HeH²⁺ in a hard spheroid

Let r₁ and r₂ be the distances from z = −0.25 and z = 0.25 on the axis. An electron is kept to r₁ + r₂ < 2.5, with ψ = 0 on the boundary and H = −½∇² − 1/r₁ − 2/r₂, in atomic units. Enclose E, the lowest level with L_z = 2, in the 3D continuum.

Bounds are rounded outwards (lower ones down, upper ones up), as are the least and greatest ratios before they are added. Gaps come from the printed numbers.

Removing the wall and merging the charges gives E ≥ −1/2.

With ξ, η = (r₁ ± r₂)/0.5 and ψ = (x + iy)² f(ξ)g(η), 2r₁r₂(H − ε)ψ/ψ = α(ξ) + β(η), where
  αf = (1 − ξ²)f″ − 6ξf′ − (0.125εξ² + 1.5ξ)f,
  βg = (η² − 1)g″ + 6ηg′ + (0.125εη² − ½η)g.
For positive f and g that vanish at the wall, min α + min β ≥ 0 proves E ≥ ε, and max α + max β ≤ 0 proves E ≤ ε, since (H − ε)ψ/ψ then has one sign (Barta). Put ξ = 1 + 4t in f and η = 1 − 2t in g, with derivatives in t from now on. When a quotient's numerator and denominator are expanded in t^j(1 − t)^(n − j), it is a weighted mean of the ratios of their coefficients.

At ε = 6.9:
  αf = −(½t + t²)f″ − (1.5 + 6t)f′ − (2.3625 + 12.9t + 13.8t²)f, and a finite α needs f″(1) = −5f′(1),
  f = (1 − t)(34 − 20t − 23t² + 22t³ − 5t⁴) = 34 − 54t − 3t² + 45t³ − 27t⁴ + 5t⁵,
  α = (0.675 + 25.65t − 35.3625t² − 113.775t³ + 295.4125t⁴ − 239.1t⁵ + 69t⁶)/(34 − 20t − 23t² + 22t³ − 5t⁴),
  with ratios 0.675/34 ≈ 0.0199, 29.7/184 ≈ 0.1614, 103.0125/387 ≈ 0.2662, 14.775/410 ≈ 0.0360, 8.5375/233 ≈ 0.0366, 1.25/68 ≈ 0.0184, 2.5/8 ≈ 0.3125.
  βg = −(t − t²)g″ − (3 − 6t)g′ + (0.3625 − 2.45t + 3.45t²)g,
  g = 8 + t − 2t²,
  β = (−0.1 + 2.7625t − 3.575t² + 8.35t³ − 6.9t⁴)/(8 + t − 2t²),
  with ratios −0.1/8 ≈ −0.0125, 2.3625/33 ≈ 0.0716, 4.1125/49 ≈ 0.0839, 9.0875/31 ≈ 0.2931, 0.5375/7 ≈ 0.0768.
Since 0.018 − 0.013 > 0, E ≥ 6.9.

At ε = 7.3:
  αf = −(½t + t²)f″ − (1.5 + 6t)f′ − (2.4125 + 13.3t + 14.6t²)f,
  f = (1 − t)(16 − 7t − 14t² + 11t³ − 2t⁴) = 16 − 23t − 7t² + 25t³ − 13t⁴ + 2t⁵,
  α = (−4.1 + 4.5875t + 4.275t² − 71.1375t³ + 162.925t⁴ − 134t⁵ + 29.2t⁶)/(16 − 7t − 14t² + 11t³ − 2t⁴),
  with ratios −4.1/16 ≈ −0.2563, −20.0125/89 ≈ −0.2249, −34.2875/191 ≈ −0.1795, −90.1625/205 ≈ −0.4398, −40.4625/117 ≈ −0.3458, −6.125/34 ≈ −0.1801, −8.25/4 ≈ −2.0625.
  βg = −(t − t²)g″ − (3 − 6t)g′ + (0.4125 − 2.65t + 3.65t²)g,
  g = 25 + 2t − 6t² − t³ + t⁴,
  β = (4.3125 − 5.425t + 14.475t² − 25.2125t³ + 17.1625t⁴ − 6.3t⁵ + 3.65t⁶)/(25 + 2t − 6t² − t³ + t⁴),
  with ratios 4.3125/25 ≈ 0.1725, 20.45/152 ≈ 0.1345, 52.0375/379 ≈ 0.1373, 64.6875/495 ≈ 0.1307, 38.8125/357 ≈ 0.1087, 9.0375/135 ≈ 0.0669, 2.6625/21 ≈ 0.1268.
Since −0.179 + 0.173 < 0, E ≤ 7.3.

Polynomials fitted to flatten α and β do better, and are checked exactly. Numerical solutions guide the fits and each ε. The ranges are taken at ε ≈ E, and gaps are relative to the rise 7.61 above the free level for charge 3. Degree 3 gave no enclosure.
degree | range of α | range of β | lower | upper | relative gap | seconds
2 | 15 | 0.063 | 6 | 21 | 2.0 | 0.1
4 | 0.62 | 6.2e-4 | 6.84 | 7.59 | 0.099 | 0.2
6 | 0.012 | 3.0e-6 | 7.107 | 7.119 | 0.0016 | 0.1
8 | 3.6e-4 | 8.4e-9 | 7.11281 | 7.11315 | 4.5e-5 | 0.1
11 | 7.6e-6 | 7.6e-13 | 7.1129710 | 7.1129780 | 9.2e-7 | 0.1
15 | 7.4e-8 | 4.0e-16 | 7.112974380 | 7.112974449 | 9.1e-9 | 0.2
α and β approach the separation constants −0.1199 and 0.1199 (uncertified).

Scaling the wall and both foci together:
focus's z | lower | upper
0.175 | 16.92799 | 16.92800
0.225 | 9.26937 | 9.26938
0.25 | 7.11297 | 7.11298
0.35 | 2.81550 | 2.81551